Diffusion coefficient of an exclusion process with neighbour-dependent hopping

Each site of an infinite chain is empty (0) or holds a particle (1). Strings of adjacent sites change at these rates:
0100 ⇌ 0010: 10 both ways
0101 ⇌ 0011: 4 both ways
1100 ⇌ 1010: 4 both ways
1101 ⇌ 1011: 1 both ways
In equilibrium the sites are independent, and 0, 1 have probabilities 1/4, 3/4. Particles are conserved, so there is no gap: if nothing else is conserved, hydrodynamics predicts that a wave of small wave number k relaxes at the rate Dk². Bound the Green–Kubo coefficient D.

Bounds are rounded outwards (lower ones down, upper ones up). Percentages come from the printed bounds, and the one after “at least” is rounded down.

The density is 3/4, and the particle number's variance per site is χ = 3/16. By the Varadhan–Spohn formula, Dχ is the infimum of ΣPc(d + δG)². The sum is over the forward moves, of probability P, rate c and particle displacement d, and δG is the change in any weighted count G of local patterns. G = 0 gives Dχ ≤ (3/256)(10) + (9/256)(4) + (9/256)(4) + (27/256) = 129/256, so D ≤ 43/16.

Upper bounds. Let N count a pattern, with * for any site. Scaling one count optimally removes b²/A, where b = ΣPc·d·δG and A = ΣPc·δG². For G = N(1*11) − N(11*1), the flux Pc, in units of 1/65536, splits by (d, δG) as (1, −1): 7560, (1, 0): 17769, (1, 1): 5238, (1, 2): 2457. The distinct gains from a pattern of up to 4 sites that contains no 0, alone or less its mirror image:
G | b | A | D ≤
N(1*11) | 81/4096 | 1593/8192 | 2.677
N(1*11) − N(11*1) | 81/2048 | 0.3452 | 2.664

Lower bounds. Take other reversible rates a, of either sign, on the same moves, such that forward minus backward rates in a window equal h(window less its last site) − h(window less its first). Then ΣPa·δG = 0 for every G, and Cauchy–Schwarz gives Dχ ≥ (ΣPad)²/Σ(Pa²/c).
With each rule padded to 4 sites, take a = 16 for 0100→0010, 9 for 0101→0011, 9 for 1100→1010, 2 for 1101→1011. Then h = 16[*1*] − 7[*11] + 7[1*1] − 7[11*], where brackets test a pattern. So Dχ ≥ (33/32)²/(5493/2560), and D ≥ 2.643.
With each rule padded to 6 sites, take a = 10 for 001000→000100, 9 for 001001→000101, 9 for 101000→100100, 8 for 101001→100101, 5 for 001010→000110, 5 for 001011→000111, 4 for 101010→100110, 4 for 101011→100111, 5 for 011000→010100, 4 for 011001→010101, 5 for 111000→110100, 4 for 111001→110101, 1 for 011010→010110, 1 for 011011→010111, 1 for 111010→110110, 1 for 111011→110111. Then h = 10[**1**] − [**1*1] − 5[**11*] + [**111] + [*1**1] + 4[*1*1*] − [*1*11] − 5[*11**] + [*111*] + [1**1*] − [1*1**] − [11*1*] + [111**]. So Dχ ≥ (129/256)²/(0.5114), and D ≥ 2.648.

Optimizing over all patterns, or all such rates, within a window:
sites | independent choices of a | D ≥ | D ≤ | seconds
2 | – | – | 2.688 | <0.01
3 | – | – | 2.688 | <0.01
4 | 2 | 2.643 | 2.6634 | <0.01
5 | – | – | 2.66214 | 0.01
6 | 4 | 2.6527 | 2.66197 | 0.04
7 | – | – | 2.66193 | 0.2
8 | 10 | 2.66121 | 2.66192 | 0.8
10 | 32 | 2.66176 | – | 1

So 2.66176 ≤ D ≤ 2.66192, a width of 0.0060% of the upper bound. The uncorrelated estimate G = 0 is too high by at least 0.96%. With the same rates at other densities (a on 8 sites, G on 7):
density | bound from G = 0 | D ≥ | D ≤
1/4 | 7.188 | 7.148 | 7.153
1/2 | 4.750 | 4.693 | 4.697
9/10 | 1.630 | 1.624 | 1.625
27/28 | 1.219 | 1.217 | 1.218